Extending a lower bound as orbitals are added: two C–C π bonds and one lone pair of fluoroacetylene with its C1–C2 bond stretched to 1.40 Å

Fluoroacetylene (C₂HF, SMILES C#CF, with its heavy atoms numbered from the left), with its C1–C2 bond stretched from 1.19 to 1.40 Å. It lies along z. We keep 6 electrons in 5 localized RHF/cc-pVDZ orbitals, and freeze the other 16. Filled in the mean field: 1 = px(F), 2 = πx(C1–C2), 3 = πy(C1–C2). Empty: 4 = πx*(C1–C2), 5 = πy*(C1–C2).

Let a_p and b_p remove an up and a down electron from orbital p, and E_pq = a_p†a_q + b_p†b_q. Then H = Σ h_pq E_pq + ½ Σ (pq|rs) (E_pq E_rs − δ_qr E_ps) is defined by these rounded integrals, with h_pq = h_qp and (pq|rs) = (qp|rs) = (rs|pq). Any others are set to zero. That can drop small repulsion integrals, apart from their mean field, which we add to h. With that and the rounding, this H is only a model of the active space. Energies are in millihartree.
h11 = −2674, h22 = −2193, h33 = −2191, h44 = −2012, h55 = −2025, h12 = −98, h14 = −28, h24 = 163, h35 = 156
(11|11) = 880, (11|22) = 265, (11|33) = 262, (11|44) = 322, (11|55) = 313, (22|22) = 453, (22|33) = 417, (22|44) = 459, (22|55) = 426, (33|33) = 453, (33|44) = 426, (33|55) = 459, (44|44) = 492, (44|55) = 454, (55|55) = 492
(12|12) = 5, (14|14) = 33, (15|15) = 3, (23|23) = 18, (24|24) = 139, (25|25) = 13, (34|34) = 13, (35|35) = 139, (45|45) = 19
(11|12) = 13, (11|14) = 119, (11|24) = −81, (11|35) = −78, (22|12) = −2, (22|14) = −32, (33|12) = −2, (33|14) = −27, (44|12) = 2, (44|14) = −27, (44|24) = −16, (44|35) = −13, (55|12) = 2, (55|14) = −22, (55|24) = −13, (55|35) = −16
(12|24) = −24, (12|35) = −19, (13|25) = −2, (13|34) = −2, (14|24) = −7, (14|35) = −8, (15|23) = −3, (15|45) = −3, (23|45) = 16, (24|35) = 112, (25|34) = 13

We have numbered the empty orbitals roughly in order of falling occupation, from a preliminary diagonalization of the whole active space. We begin with orbitals 1 to 4, dropping every term of H that has another, and then bring back orbital 5. H, E₀, the operators and the sums over orbitals always refer to the orbitals kept so far.

E₀ is the lowest energy of this finite-basis H for 6 electrons with total spin 0. ⟨H⟩ is linear in the moments γ_pq = ⟨E_pq⟩ and Γ(pq|rs) = ⟨E_pq E_rs⟩ − δ_qr γ_ps, the spin-free one- and two-electron reduced density matrices (RDMs). As H is real, we can take the state to be real, with γ_pq = γ_qp and Γ(pq|rs) = Γ(rs|pq) = Γ(qp|sr). Minimizing ⟨H⟩ over all values of the moments that meet a chosen set of necessary conditions is a semidefinite program, and gives a lower bound (the variational 2-RDM method, or bootstrap).

Our operators are the excitations E_pq, the triplet excitations M_pq = √6 b_p†a_q, the singlet pairs S_pq = b_q a_p + b_p a_q, the triplet pairs T_pq = √6 a_q a_p, the hole pairs S† and T†, and c_p = √2 a_p and c†. The square roots only clear fractions. Averaging a state over all directions of its spin leaves γ and Γ unchanged, so we always do so, for trial states too. Then γ and Γ determine the averages of our operators' products. Normal ordering gives
⟨E_pq†E_rs⟩ = δ_pr γ_qs + Γ(qp|rs)
⟨M_pq†M_rs⟩ = 3δ_pr γ_qs − Γ(qp|rs) − 2Γ(qs|rp)
⟨T_pq†T_rs⟩ = Γ(pr|qs) − Γ(ps|qr)
For holes, add 2δ_pq w_rs + 2δ_rs w_pq − δ_ps w_rq − δ_rq w_ps to each Γ(pq|rs), where w = δ − γ.

The N-representability conditions that we impose are:
- Sum rules, two for the number of electrons and one for the total spin: Σ γ_pp = 6, Σ_r Γ(pq|rr) = 5γ_pq and Σ_r Γ(pr|rq) = −γ_pq.
- Box bounds: 0 ≤ γ_pp ≤ 2, 0 ≤ Γ(pp|qq) ≤ 4, and any other γ is within ±1 and Γ within ±2.
- ⟨A†A⟩ ≥ 0 for each single operator A above.
- The square O†O has ⟨O†O⟩ ≥ 0 for every real combination O of the operators in a chosen basis, so that their moment matrix ⟨A†B⟩ is positive semidefinite. It has a block for each type of operator, and the constant 1 counts as type E. Complete blocks give the P (S, T), Q (S†, T†) and G (E, M) conditions. With only two holes, as at the start, Q alone would already be exact.

This H is small enough to diagonalize, so we do that first. To make a trial state, we take the main kets of the exact lowest state, and optimize and round their amplitudes. This trial state, which we don't normalize, gives an upper bound. In its kets, pq creates the singlet pair a_p†b_q† + a_q†b_p†, and pp creates a_p†b_p†.
ψ = 100|11 22 33⟩ − 22|11 33 44⟩ − 3|12 33 44⟩ − 2|11 22 44⟩ − 2|22 33 44⟩
Its energy is U ≈ −8631.610, and its correlation energy, counted from its first ket, is 32. The orbitals hold 2.00, 1.91, 2.00 and 0.10 electrons, each rounded separately. By the gap we mean U minus the lower bound, and by a gain or loss a rise or fall of the lower bound. We also solve with complete blocks beforehand, and use that bound and E₀ to judge our progress and decide when to stop.

We start with an empty basis. The bound is then −10795.

At each step we look for single operators or small groups that would rule out the current minimizer, and shortlist them, mainly by cheap estimates that use ψ. We try each candidate by solving again, and keep the one that raises the bound most per operator. Those that we show or work through are picked afterwards: the winner, and a sample that favours large gains and violations. Choices are made before rounding, and ties or very near ties are broken arbitrarily. Gains, losses and computed bounds follow from the rounded gaps, so a very small gain or loss shows as zero. Moments, matrix entries, weights and other diagnostics are each rounded from unrounded values, so they can disagree in the last digits, or show as zero when small. Numbers are computed in floating point unless they are called proved. Proved bounds are rounded outwards, and the windows between them come from the printed numbers, as do percentages. By the minimizer we mean the optimal moments, taken near their analytic centre if they aren't unique.

In tables, O combines the new operators, and perhaps some already in the basis, so that its square has a negative average at the minimizer.

Steps 1 to 11, showing only what we keep:
step | gap | add | O | ⟨O†O⟩ | in ψ | gain
1 | 2163 | M11, M14 | M11 − M14 | −17 | <0.1 | 784
2 | 1379 | M12 | M11 − M12 | −17 | <0.1 | 317
3 | 1062 | M24 | M12 + M24 | −12 | 0.3 | 284
4 | 778 | M42 | M12 + M14 + M42 | −18 | 5.4 | 322
5 | 456 | M21 | M12 − M21 | −12 | 0.3 | 132
6 | 324 | M44 | M24 + M44 | −12 | 0.3 | 108
7 | 215.6 | M22 | M14 + M22 | −6.0 | 0.01 | 78.2
8 | 137.4 | M41 | M14 − 0.6 M41 | −5.1 | 1.9 | 63.4
9 | 74.0 | S22†, S33†, S44† | S33† + 0.8 S22† + 0.5 S44† | −10 | 0.4 | 63.6
10 | 10.40 | S14† | S14† − S33† | −8.0 | <0.01 | 8.66
11 | 1.737 | S11† | S11† + 0.9 S22† + 0.2 S44† | −0.062 | 0.0012 | 1.566

With 14 operators added, the gap is 0.171. We stop here, and accept this gap against the 0.165 that complete blocks would leave. We try removing each operator in turn, but drop none.

The sum-of-squares certificate for the conditions that we chose, rounded to rational numbers and verified in exact arithmetic, proves E₀ ≥ −8631.782.

With the trial state, we have proved −8631.782 ≤ E₀ ≤ −8631.609, a window of 0.173, or 0.54% of ψ's correlation energy. Our earlier diagonalization gave E₀ ≈ −8631.775, so the lower bound is off by 0.007 and the upper by 0.166.

Now bring back orbital 5, πy*(C1–C2). That can lower E₀, so the last lower bound need not hold.

As before, we first diagonalize H, solve with complete blocks, and make a trial state:
ψ = 100|11 22 33⟩ − 17|11 33 44⟩ − 16|11 22 55⟩ − 6|11 24 35⟩ + 6|11 44 55⟩ + 4|11 23 45⟩ − 2|11 22 44⟩ − 2|11 33 55⟩ − 2|12 33 44⟩ − 2|22 33 44⟩ + |14 22 35⟩
Its energy is U ≈ −8683.289, and its correlation energy, counted from its first ket, is 83. The orbitals hold 2.00, 1.91, 1.92, 0.09 and 0.08 electrons.

With the basis that we have, the bound is −11007.

The dual solution is a certificate: it writes ⟨H⟩ as the bound plus nonnegative terms, such as weighted squares. A term's slack is its value in ψ, so the slacks add up to the gap and show where the bound, or ψ, falls short. In a tight certificate, an operator's square can therefore have a large weight only if the operator nearly annihilates ψ. A certificate's split into squares isn't unique, so squares that we quote in different places can come from different splits.

No operator in the basis acts on the new orbital yet. So for as long as box bounds account for over 30% of the gap, we try whole classes of operators that do, and keep the class that gains most per operator if it closes at least a fifth of the gap. The gap is 2324.
Terms with most slack, taking at most one from each block: 224(2 + Γ(24|53)) has 470; 224(2 + Γ(24|35)) has 378; 124(2 − Γ(11|35)) has 248.
The off-diagonal moments that lower the minimizer's energy most, relative to ψ, are Γ(24|53) = −2 (0.10 in ψ; coefficient 224 in ⟨H⟩, counting every term with this moment), Γ(24|35) = −2 (−0.31 in ψ; coefficient 224 in ⟨H⟩) and γ35 = −1 (0.00 in ψ; coefficient 312 in ⟨H⟩).
add | gain
E15, E25, E35, E45 | 4
E15, E25, E35, E45, E51, E52, E53, E54, E55 | 351
E51, E52, E53, E54 | 3
M15, M25, M35, M45 | 317
M15, M25, M35, M45, M51, M52, M53, M54, M55 | 787
M51, M52, M53, M54 | 185
S15, S25, S35, S45, S55 | 30
S15†, S25†, S35†, S45†, S55† | 377
T15, T25, T35, T45 | 8
T15†, T25†, T35†, T45† | 7
We keep M15, M25, M35, M45, M51, M52, M53, M54 and M55.

We try the classes once more, but the one that gains most per operator would close less than a fifth of the gap, so we leave it out.

Step 1. The gap is 1537. We try 22 candidates, and show 9.
Slack in each block or other part of the certificate, leaving out any that rounds to zero: box bounds 1448, single operators 13, M 67, S† 9.
Terms with most slack: 208(2 + Γ(24|53)) has 436; 211(2 + Γ(24|35)) has 356; 130(2 − Γ(11|35)) has 260.
(a) The minimizer has Γ(15|23) = 2 (0.00 in ψ; coefficient −6 in ⟨H⟩) and Γ(13|25) = 2 (0.00 in ψ; coefficient −4 in ⟨H⟩). For A = M13 and B = M52,
⟨A†A⟩ = 3γ33 − 2Γ(11|33) − Γ(13|31) = 0
⟨A†B⟩ = −Γ(13|25) − 2Γ(15|23) = −6, ⟨B†B⟩ = 3γ22 − 2Γ(22|55) − Γ(25|52) = 4.80
So O = A + 0.7B has ⟨O†O⟩ = −6.0, against 2.7 in ψ.
Adding M13 would constrain Γ(11|35), Γ(12|53), Γ(14|53), Γ(15|23) and Γ(13|25), whose box-bound terms have slack 260 + 72 + 32 + 12 + 8 = 384. It gains 423.
(b) The minimizer has Γ(11|35) = 2 (0.00 in ψ; coefficient −156 in ⟨H⟩) and Γ(13|51) = −1.02 (0.00 in ψ; coefficient 0 in ⟨H⟩). For A = T13† and B = T15†,
⟨A†A⟩ = 6 − 3γ11 − 3γ33 + Γ(11|33) − Γ(13|31) = 0.09
⟨A†B⟩ = −3γ35 + Γ(11|35) − Γ(13|51) = 3.84, ⟨B†B⟩ = 6 − 3γ11 − 3γ55 + Γ(11|55) − Γ(15|51) = 0.05
So O = A − B has ⟨O†O⟩ = −7.5, against 0.01 in ψ.
Adding T13† and T15† would constrain Γ(11|35), whose box-bound term has slack 260. They gain 308.
(c) The minimizer has Γ(13|25) = 2 (0.00 in ψ; coefficient −4 in ⟨H⟩) and Γ(15|23) = 2 (0.00 in ψ; coefficient −6 in ⟨H⟩). For A = M15 and B = M32,
⟨A†A⟩ = 3γ55 − 2Γ(11|55) − Γ(15|51) = 0.00
⟨A†B⟩ = −2Γ(13|25) − Γ(15|23) = −6, ⟨B†B⟩ = 3γ22 − 2Γ(22|33) − Γ(23|32) = 0.28
So O = A + B has ⟨O†O⟩ = −12, against 0.2 in ψ.
Adding M32 would constrain Γ(24|53), Γ(12|35), Γ(23|45), Γ(22|35) and 3 more, whose box-bound terms have slack 436 + 70 + 64 + 52 + 72 = 694. It gains 436.
Gains from other candidates: E24 and E35 → 377; E24, E35 and E53 → 701; E24 and E53 → 265; M23 → 376; M43 → 179; T25 and T34 → 148.
We keep M32, which moves an electron from πx(C1–C2) to πy(C1–C2) and flips its spin. Since M32 puts an electron into the nearly full πy(C1–C2), it nearly annihilates ψ, and its square averages to only 0.16 there. The new certificate has M32 in the square of M32 − 0.85 M54 + 0.18 M51 − 0.1 M45 + …, with weight 64, and its cross terms with M32 supply all of the coefficient 26 of Γ(25|43) in ⟨H⟩.

Step 2. The gap is 1101. We try 22 candidates, and show 7.
Slack by part: box bounds 895, single operators 8, M 152, S† 46.
(a) The minimizer has Γ(11|35) = 2 (0.00 in ψ; coefficient −156 in ⟨H⟩), γ33 = 1.09 (1.92 in ψ), γ35 = −0.13, γ55 = 0.50, Γ(11|33) = 2.05, Γ(11|55) = 0.92, Γ(13|31) = −0.83, Γ(13|51) = −0.71 and Γ(15|51) = −0.43. For O = M13 + M15,
⟨O†O⟩ = [3γ33 − 2Γ(11|33) − Γ(13|31)] + [3γ55 − 2Γ(11|55) − Γ(15|51)] + 2[3γ35 − 2Γ(11|35) − Γ(13|51)] = 0.00 + 0.09 − 7.36 = −7.27, against 0.01 in ψ.
Adding M13 would constrain Γ(11|35), Γ(12|53), Γ(14|53) and Γ(15|23), whose box-bound terms have slack 260 + 72 + 32 + 8 = 372. It gains 391.
(b) The minimizer has Γ(24|35) = −2 (−0.31 in ψ; coefficient 224 in ⟨H⟩) and Γ(25|34) = 1.57 (0.04 in ψ; coefficient 26 in ⟨H⟩). For A = T23† and B = T45†,
⟨A†A⟩ = 6 − 3γ22 − 3γ33 + Γ(22|33) − Γ(23|32) = 0
⟨A†B⟩ = Γ(24|35) − Γ(25|34) = −3.57, ⟨B†B⟩ = 6 − 3γ44 − 3γ55 + Γ(44|55) − Γ(45|54) = 1.78
So O = A + 0.8B has ⟨O†O⟩ = −4.6, against 3.0 in ψ.
Adding T23† and T45† would constrain Γ(24|35), whose box-bound term has slack 356. They gain 309.
Gains from other candidates: E24 and E35 → 136; E24 and E53 → 216; M34 → 134; T23 and T45 → 264; T25† and T34† → 89.
We keep M13, which moves an electron from πy(C1–C2) to px(F) and flips its spin. Since M13 puts an electron into the nearly full px(F), it nearly annihilates ψ, and its square averages to only 0.0050 there. The new certificate has M13 in the square of M13 + 0.76 M15 + 0.21 M25 + 0.09 M45 + …, with weight 57, and its cross terms with M13 supply 260 of the coefficient 312 of γ35 in ⟨H⟩.

Step 3. The gap is 710. We try 22 candidates, and show 9.
Terms with most slack: 211(2 + Γ(24|35)) has 356; 53(2 + Γ(24|53)) has 110.
(a) The minimizer has Γ(14|35) = 2 (0.04 in ψ; coefficient −16 in ⟨H⟩), γ33 = 0.84 (1.92 in ψ), γ55 = 0.48, Γ(11|55) = 0.87, Γ(15|34) = −0.94, Γ(15|51) = −0.39, Γ(33|44) = 0.99 and Γ(34|43) = 0.54. For O = M15 + M43,
⟨O†O⟩ = [3γ55 − 2Γ(11|55) − Γ(15|51)] + [3γ33 − 2Γ(33|44) − Γ(34|43)] − 2[2Γ(14|35) + Γ(15|34)] = 0.09 + 0.00 − 6.12 = −6.03, against 5.4 in ψ.
Adding M43 would constrain Γ(24|35), Γ(23|45) and Γ(14|35), whose box-bound terms have slack 356 + 38 + 31 = 425. It gains 247.
(b) The minimizer has Γ(24|35) = −2 (−0.31 in ψ; coefficient 224 in ⟨H⟩), γ44 = 0.95, Γ(14|41) = −0.93, Γ(14|42) = 0.41, Γ(24|42) = −0.88 and Γ(35|53) = −0.19. For O = E53 − 0.9 E14 + 0.8 E24,
⟨O†O⟩ = [γ33 + Γ(35|53)] + 0.81[γ44 + Γ(14|41)] + 0.64[γ44 + Γ(24|42)] − 1.8Γ(14|35) + 1.6Γ(24|35) − 1.44Γ(14|42) = 0.65 + 0.02 + 0.04 − 3.60 − 3.20 − 0.59 = −6.68, against 1.5 in ψ.
Adding E14, E24 and E53 would constrain Γ(24|35) and Γ(14|35), whose box-bound terms have slack 356 + 31 = 387. They gain 266.
Gains from other candidates: E24, E35 and E53 → 472; E35 and E42 → 216; M34 → 64; S24 and S35 → 63; S24† → 2; S35† → 0; T23† and T45† → 273.
We keep M43, which moves an electron from πy(C1–C2) to πx*(C1–C2) and flips its spin.

If a square averages to −v at the minimizer, forcing it up to zero should raise the bound by about kv²/2, where k is its stiffness. A new operator often gains more than that, since it allows other squares too. One extra solve gives the stiffness of every square: 1/k = gᵀ(∇²Φ)⁻¹g, where g is the gradient of that average with respect to the independent moments, and Φ = −μ Σ log det is the interior-point solver's barrier, summed over the blocks and scalar inequalities, at the central path's point with μ = gap/200. These estimates can be a poor guide, so we leave them out at steps where box bounds account for much of the gap.

Step 4. The gap is 463. We try 22 candidates, and show 8.
(a) The minimizer has Γ(24|35) = −2 (−0.31 in ψ; coefficient 224 in ⟨H⟩) and Γ(25|34) = 1.70 (0.04 in ψ; coefficient 26 in ⟨H⟩). For A = T23† and B = T45†,
⟨A†A⟩ = 6 − 3γ22 − 3γ33 + Γ(22|33) − Γ(23|32) = 0.36
⟨A†B⟩ = Γ(24|35) − Γ(25|34) = −3.70, ⟨B†B⟩ = 6 − 3γ44 − 3γ55 + Γ(44|55) − Γ(45|54) = 2.70
So O = A + 0.7B has ⟨O†O⟩ = −3.5, against 2.3 in ψ.
Adding T23† and T45† would give the enlarged matrix the lowest eigenvalue −2.3, whose eigenvector's square has stiffness 77, which suggests a gain of 204. They gain 142.
(b) The minimizer has Γ(24|35) = −2 (−0.31 in ψ; coefficient 224 in ⟨H⟩), Γ(24|53) = −0.76 (0.10 in ψ; coefficient 224 in ⟨H⟩), γ33 = 1.48, γ44 = 0.52, γ55 = 0.70, Γ(24|42) = −0.52, Γ(35|35) = −0.54 and Γ(35|53) = −0.70. For O = E24 + 0.8 E53 + 0.6 E35,
⟨O†O⟩ = [γ44 + Γ(24|42)] + 0.64[γ33 + Γ(35|53)] + 0.36[γ55 + Γ(35|53)] + 1.6Γ(24|35) + 1.2Γ(24|53) + 0.96Γ(35|35) = 0.00 + 0.50 + 0.00 − 3.20 − 0.91 − 0.52 = −4.13, against 0.70 in ψ.
Adding E24, E35 and E53 would give eigenvalue −2.1 and stiffness 270, so we expect 595, except that a gain can't exceed the gap. They gain 288.
Gains from other candidates: E24, E35 and E42 → 257; E24 and E53 → 74; M31 → 1; M34 → 43; S12† → 0; T23 and T45 → 131.
We keep E24, E35 and E53. The new certificate has E53 in the square of E24 + 0.65 E35 + 0.56 E53, with weight 137, and its cross terms with E53 supply 153 of the coefficient 224 of Γ(24|35) in ⟨H⟩.

Step 5. The gap is 175.0. We try 23 candidates, and show 8.
(a) The minimizer has Γ(23|45) = −2 (−0.01 in ψ; coefficient 32 in ⟨H⟩), Γ(25|43) = 0.98 (0.00 in ψ; coefficient 26 in ⟨H⟩), Γ(22|44) = 0.02, Γ(24|42) = −0.01, Γ(33|55) = 0.19 and Γ(35|53) = −0.10. For O = T24 + T35,
⟨O†O⟩ = [Γ(22|44) − Γ(24|42)] + [Γ(33|55) − Γ(35|53)] + 2[Γ(23|45) − Γ(25|43)] = 0.03 + 0.29 − 5.96 = −5.64, against 0.01 in ψ.
Adding T24 and T35 would give eigenvalue −2.8 and stiffness 69, so we expect 270, except that a gain can't exceed the gap. They gain 37.9.
(b) The minimizer has Γ(24|35) = −0.74 (−0.31 in ψ; coefficient 224 in ⟨H⟩), Γ(24|24) = −0.67 (−0.33 in ψ; coefficient 139 in ⟨H⟩), γ22 = 1.65, γ44 = 0.36, γ55 = 0.25 and Γ(24|53) = 0.10. For O = E35 + 0.6 E42 + 0.5 E24,
⟨O†O⟩ = [γ55 + Γ(35|53)] + 0.36[γ22 + Γ(24|42)] + 0.25[γ44 + Γ(24|42)] + 1.2Γ(24|35) + Γ(24|53) + 0.6Γ(24|24) = 0.15 + 0.59 + 0.09 − 0.89 + 0.10 − 0.40 = −0.36, against 0.35 in ψ.
Adding E42 would give eigenvalue −0.38 and stiffness 520, so we expect 38. It gains 52.1.
(c) The minimizer has Γ(22|55) = 0.24, Γ(25|52) = −0.11, Γ(33|44) = 0.63 and Γ(34|43) = −0.19. For O = M34 − 0.9 M25,
⟨O†O⟩ = [3γ44 − 2Γ(33|44) − Γ(34|43)] + 0.81[3γ55 − 2Γ(22|55) − Γ(25|52)] + 1.8[2Γ(23|45) + Γ(25|43)] = 0.01 + 0.31 − 5.44 = −5.12, against 0.10 in ψ.
Adding M34 would give eigenvalue −3.1 and stiffness 25, so we expect 120. It gains 57.7.
Gains from other candidates: E32 and E45 → 38.0; M23 → 28.9; S12† → 4.5; S35† → 1.0; T24† and T35† → 40.1.
We keep M34, which moves an electron from πx*(C1–C2) to πy(C1–C2) and flips its spin. To see why M34 and M52 go together, note that M34|11 24 35⟩ = −M52|11 22 33⟩ and M34|11 23 45⟩ = M52|11 22 33⟩. In ψ, |11 24 35⟩, |11 23 45⟩ and |11 22 33⟩ have amplitudes −6, 4 and 100, so they cancel in M34 − 0.1 M52. Its square averages to 0.017 in ψ, against 0.078 for M34 alone. The new certificate has M34 in the square of M34 − 0.27 M32 − 0.22 M52 − 0.22 M25 + …, with weight 35, and its cross terms with M34 supply 31 of the coefficient 32 of Γ(23|45) in ⟨H⟩.

Step 6. The gap is 117.3. We try 23 candidates, and show 8.
Terms with most slack: the square of E24 + 0.71 E35 + 0.57 E53 with weight 134 has 43; the square of M32 + 0.2 M51 − 0.08 M52 − 0.07 M54 + … with weight 60 has 27.
Off the diagonal, the energy is lowered most by Γ(24|35) = −0.71 (−0.31 in ψ; coefficient 224 in ⟨H⟩), Γ(24|24) = −0.68 (−0.33 in ψ; coefficient 139 in ⟨H⟩) and Γ(11|35) = 0.29 (0.00 in ψ; coefficient −156 in ⟨H⟩).
add | lowest eigenvector of the enlarged matrix | eigenvalue −v | eigenvector's square in ψ | k | kv²/2 | gain
E12, E14, E42 | 0.5 E14 + 0.5 E12 − 0.4 E35 − 0.4 E24 + … | −0.64 | 0.14 | 160 | 33 | 87.0
E14 | 0.7 E14 − 0.4 E35 − 0.4 E24 − 0.4 E53 | −0.29 | 0.15 | 110 | 4.6 | 5.6
E14, E21, E42 | 0.7 E35 − 0.4 E21 + 0.3 E24 − 0.3 E14 + … | −0.63 | 0.074 | 160 | 32 | 80.0
E22 | 0.7 E24 + 0.6 E35 + 0.4 E53 + 0.09 E22 | −0.028 | 0.21 | 2000 | 0.8 | 2.2
E42 | 0.6 E35 + 0.6 E24 + 0.4 E42 + 0.3 E53 | −0.37 | 0.12 | 620 | 42 | 53.4
M23 | 0.6 M23 + 0.6 M15 + 0.5 M13 − 0.2 M25 + … | −1.0 | 0.06 | 43 | 22 | 22.4
M31 | 0.6 M31 + 0.5 M32 + 0.5 M15 + 0.4 M25 + … | −0.57 | 0.20 | 9.0 | 1.5 | 4.8
S12† | 0.7 S22† + 0.6 S12† + 0.3 S44† + 0.2 S14† + … | −0.21 | 0.13 | 240 | 5.3 | 6.8
We keep E42, which moves an electron from πx(C1–C2) to πx*(C1–C2). Note that E24|11 33 44⟩ = E42|11 22 33⟩. These kets have amplitudes −17 and 100 in ψ, so they cancel in E24 + 0.17 E42. Its square averages to 0.051 in ψ, against 0.11 for E24 alone. The new certificate has E42 in the square of E24 + 0.66 E35 + 0.42 E53 + 0.34 E42, with weight 141, and its cross terms with E42 supply 95 of the coefficient 139 of Γ(24|24) in ⟨H⟩.

Step 7. The gap is 63.9. We try 22 candidates, and show 7.
Slack by part: single operators 4, E 10, M 49, S† 1.
Terms with most slack: the square of M32 + 0.28 M51 + 0.13 M54 − 0.07 M15 + … with weight 42 has 26; the square of E24 + 0.67 E35 + 0.42 E53 + 0.34 E42 with weight 140 has 10.
Off the diagonal, the energy is lowered most by Γ(12|35) = 0.89 (0.00 in ψ; coefficient −38 in ⟨H⟩), γ24 = −0.10 (0.00 in ψ; coefficient 326 in ⟨H⟩), Γ(35|35) = −0.52 (−0.31 in ψ; coefficient 139 in ⟨H⟩) and Γ(24|35) = −0.44 (−0.31 in ψ; coefficient 224 in ⟨H⟩).
add | eigenvector | −v | in ψ | k | kv²/2 | gain
E14 | 0.7 E14 − 0.5 E35 − 0.4 E53 − 0.2 E24 + … | −0.33 | 0.10 | 110 | 6.0 | 7.1
E21 | 0.7 E35 − 0.7 E21 + 0.1 E53 + 0.1 E42 + … | −0.77 | 0.046 | 76 | 23 | 20.6
E22 | 0.8 E35 + 0.5 E24 + 0.3 E53 + 0.1 E22 + … | −0.050 | 0.10 | 780 | 1.0 | 2.3
M23 | 0.7 M23 + 0.6 M15 + 0.3 M13 − 0.1 M25 + … | −1.4 | 0.08 | 61 | 60 | 34.4
S13†, S25† | 0.7 S13† − 0.7 S25† | −0.48 | 0.026 | 230 | 26 | 19.5
T13†, T23†, T25† | 0.7 T13† − 0.7 T25† − 0.3 T23† | −1.3 | 0.10 | 31 | 26 | 24.1
T13†, T25† | 0.7 T13† − 0.7 T25† | −1.1 | 0.10 | 27 | 16 | 14.8
We keep M23, which moves an electron from πy(C1–C2) to πx(C1–C2) and flips its spin.

Step 8. The gap is 29.53. We try 22 candidates, and show 6.
Slack by part: single operators 1.4, E 6.4, M 19.9, S† 1.8.
add | eigenvector | −v | in ψ | k | kv²/2 | gain
E23, E45 | 0.7 E23 + 0.7 E45 | −0.25 | 0.002 | 300 | 9.4 | 9.03
E41 | 0.9 E35 − 0.2 E41 + 0.2 E42 + 0.2 E53 + … | −0.11 | 0.10 | 250 | 1.5 | 4.68
S55† | 0.7 S22† + 0.6 S33† + 0.3 S55† + 0.2 S44† + … | −0.27 | 0.11 | 170 | 6.2 | 4.83
T25, T34 | 0.7 T34 + 0.7 T25 | −0.34 | 0.027 | 140 | 8.1 | 8.15
T24†, T35† | 0.7 T24† + 0.7 T35† | −0.39 | 0.002 | 58 | 4.4 | 3.74
T25†, T34† | 0.7 T25† + 0.7 T34† | −0.38 | 0.024 | 130 | 9.4 | 9.38
We keep S55†, which puts a singlet pair into πy*(C1–C2). Note that S33†|11 22 55⟩ = S55†|11 22 33⟩. These kets have amplitudes −16 and 100 in ψ, so they cancel in S33† + 0.16 S55†. Its square averages to 0.0056 in ψ, against 0.11 for S33† alone. The new certificate has S55† in the square of S22† + 0.79 S33† − 0.46 S14† + 0.29 S44† + 0.27 S55† + …, with weight 13, and its cross terms with S55† supply 4.1 of the coefficient 19 of Γ(45|45) in ⟨H⟩.

Step 9. The gap is 24.70. We try 22 candidates, and show 8.
Terms with most slack: the square of E35 + 0.94 E24 + 0.38 E42 + 0.38 E53 with weight 136 has 5; the square of M22 + 0.95 M35 − 0.87 M24 + 0.53 M55 + … with weight 14 has 4.0; the square of S22† + 0.78 S33† + 0.77 S11† − 0.35 S14† + … with weight 13 has 1.2.
add | eigenvector | −v | in ψ | k | kv²/2 | gain
E14 | 0.8 E14 − 0.4 E24 − 0.4 E35 − 0.3 E53 + … | −0.20 | 0.065 | 170 | 3.4 | 4.27
E21 | 0.9 E35 − 0.3 E21 + 0.2 E42 + 0.2 E53 + … | −0.012 | 0.017 | 1100 | 0.08 | 0.34
E41 | 0.9 E35 − 0.2 E41 + 0.2 E42 + 0.2 E53 + … | −0.11 | 0.095 | 250 | 1.5 | 4.56
M31 | 0.8 M25 + 0.4 M31 + 0.2 M15 + 0.2 M34 + … | −0.078 | 0.085 | 24 | 0.07 | 0.40
S23†, S45† | S23† + 0.3 S45† | −0.093 | 0.043 | 500 | 2.2 | 2.12
S24† | 0.8 S24† − 0.4 S33† − 0.4 S22† − 0.2 S44† + … | −0.055 | 0.088 | 400 | 0.61 | 0.69
T25, T34 | 0.7 T25 + 0.7 T34 | −0.23 | 0.026 | 170 | 4.5 | 4.99
T25†, T34† | 0.7 T34† + 0.7 T25† | −0.26 | 0.023 | 160 | 5.4 | 6.02
We keep E41, which moves an electron from px(F) to πx*(C1–C2).

Steps 10 and 11, showing only what we keep:
step | gap | add | O | ⟨O†O⟩ | in ψ | gain
10 | 20.14 | E32, E54 | E32 + E54 | −0.41 | 0.006 | 5.24
11 | 14.90 | E44 | E35 − 0.4 E44 + 0.2 E42 + 0.2 E53 | −0.028 | 0.039 | 2.35

With 23 operators added, the gap is 12.55. We stop here to keep the program small. We try removing each operator in turn, and drop M51, which adds little. The gap is then 12.57.

The sum-of-squares certificate for the conditions that we chose, rounded to rational numbers and verified in exact arithmetic, proves E₀ ≥ −8695.87. These are some of its main squares:
weight | operator | slack
154 | E35 + 0.75 E24 + 0.32 E53 + 0.31 E42 + … | 2.6
82 | M11 − 0.43 M24 − 0.42 M35 + 0.22 M44 + … | 0.4
67 | E24 + 0.19 E53 + 0.18 E42 − 0.06 E44 + … | 0.6
37 | E32 + 0.87 E54 | 0.2
12 | M24 − 0.79 M35 − 0.41 M22 − 0.23 M44 + … | 0.3
Note that E35|11 22 55⟩ = E53|11 22 33⟩. These kets have amplitudes −16 and 100 in ψ, so they cancel in E35 + 0.16 E53. Its square averages to 0.051 in ψ, against 0.10 for E35 alone.

With the trial state, we have proved −8695.87 ≤ E₀ ≤ −8683.28, a window of 12.59, or 15% of ψ's correlation energy. Our earlier diagonalization gave E₀ ≈ −8683.87, so the lower bound is off by 12.00 and the upper by 0.59.

Here is a summary, with the gaps that complete blocks would leave, alone and with the T1 and T2 conditions (⟨O†O + OO†⟩ ≥ 0 for every cubic O):
orbitals | operators kept | gap | with P, Q and G | with T1 and T2 too
4 | 14 | 0.171 | 0.165 | 0.165
5 | 36 | 12.57 | 4.07 | 1.652